The transverse-field Ising model on an 8-site fragment of the triangular lattice, at Γ = 1.5

With Pauli matrices on 8 sites, H = C − Γ Σ Xᵢ and C = Σ J ZᵢZⱼ over 11 bonds:
J = 2 on 1–2, 4–5, 6–8
J = 1 on 2–3, 2–4, 2–5, 3–5, 4–6, 5–6, 5–7, 6–7
Bound the lowest energy E₀.

Bounds are rounded outwards (lower ones down, upper ones up), and the values g(b) are rounded down before they are summed. Errors come from the printed bounds.

C is least, −10, in 2 configurations, such as {2,5,6} down, which frustrates 2–5, 5–6. So −10 − 8×1.5 = −22 ≤ E₀ ≤ −12, the energy with every X = 1. Give each site half of its bonds' energy, of size at most ½Σ|J|. Xᵢ anticommutes with that, so E₀ ≥ −4×√(1.5² + 1²) − √(1.5² + 2²) − 2×√(1.5² + 2.5²) − √(1.5² + 3²) ≥ −18.897. That ignores frustration. Sharing out only 0.8C, and bounding the rest by C's minimum, E₀ ≥ −0.2×10 − 4×√(1.5² + 0.8²) − √(1.5² + 1.6²) − 2×√(1.5² + 2²) − √(1.5² + 2.4²) ≥ −18.824.

No off-diagonal element is positive, so E₀ ≥ min Hψ/ψ over configurations, for any ψ > 0 (Barta). Take ψ = r^(C/2) with r = 0.783. If flipping site i raises C by 2bᵢ, then Hψ/ψ = Σ g(bᵢ) with g(b) = −b/2 − 1.5×0.783ᵇ, which is at least −3.346 at b = 6, −2.942 at 5, −2.564 at 4, −2.221 at 3, −1.92 at 2, −1.675 at 1, −1.5 at 0, −1.416 at −1, −1.447 at −2, −1.625 at −3, −1.991 at −4, −2.597 at −5, −3.51 at −6. The worst configuration at each value of C:
C | configurations | down spins of the worst | Hψ/ψ
−10 | 2 | {2,5,6} | g(4) + 2g(3) + 5g(2) ≥ −16.606
−8 | 8 | {1,5,6} | g(4) + g(3) + 4g(2) + g(1) + g(0) ≥ −15.64
−6 | 24 | {2,6} | 2g(5) + 2g(2) + 3g(0) + g(−2) ≥ −15.671
−4 | 32 | {2,5} | g(4) + g(3) + 3g(2) + g(0) + g(−2) + g(−3) ≥ −15.117
−2 | 46 | {1,3,4} | g(4) + g(3) + 2g(2) + g(0) + 2g(−2) + g(−3) ≥ −14.644
0 | 48 | {1,6} | g(5) + 2g(2) + g(0) + g(−1) + 2g(−2) + g(−4) ≥ −14.583
2 | 32 | {2…6} | 3g(2) + g(1) + g(−1) + g(−2) + 2g(−4) ≥ −14.28
4 | 32 | {2} | g(5) + g(2) + g(0) + 3g(−2) + g(−4) + g(−5) ≥ −15.291
6 | 14 | {2…7} | 2g(2) + 2g(−1) + 2g(−2) + g(−4) + g(−6) ≥ −15.067
8 | 8 | {1,2} | g(1) + g(0) + 4g(−2) + g(−4) + g(−5) ≥ −13.551
10 | 8 | {1} | g(2) + g(−1) + 3g(−2) + g(−4) + g(−5) + g(−6) ≥ −15.775
14 | 2 | {} | 4g(−2) + g(−4) + 2g(−5) + g(−6) ≥ −16.483
So Barta's bound is E₀ ≥ −16.606.

The eigenvector certifies −14.75214 ≤ E₀ ≤ −14.75213. It has mean X ≈ 0.80, and weight ≈ 0.15 on the 2 minima of C. Optimized Barta and Rayleigh bounds, with sizes counted after symmetry, and errors from that upper end relative to the 2.75213 that it gains below −12:
  log ψ ∝ C (1 parameter): −16.589 (67%) and −14.647 (3.8%)
  a weight per bond (6 parameters): −15.914 (42%) and −14.681 (2.6%)
  + ZᵢZⱼ at distance 2 (13 parameters): −14.942 (6.9%) and −14.7481 (0.15%)
  + all ZᵢZⱼ (16 parameters): −14.902 (5.4%) and −14.7501 (0.074%)
  + any function of each bᵢ (24 parameters): −14.832 (2.9%) and −14.7511 (0.037%)
Minimizing ⟨H⟩ subject only to ⟨O†O⟩ ≥ 0 needs no enumeration. It gives −14.986 (8.5%; 53 moments) with O spanned by 1 and single Paulis, −14.986 (8.5%; 100 moments) with bond ZZ too and −14.7573 (0.19%; 484 moments, 0.2 s) with all bond strings.

The two simple lower bounds at other fields, each retuned, with wC shared out among the sites and the rest bounded by C's minimum:
Γ | w | anticommutation ≥ | r | Barta ≥ | E₀ ≤
0.25 | 0.15 | −11.48 | 0.553 | −10.50 | −10.10
1 | 0.55 | −15.89 | 0.728 | −13.71 | −11.95
3 | 1 | −28.31 | 0.8657 | −26.83 | −25.48
10 | 1 | −81.46 | 0.953 | −80.97 | −80.47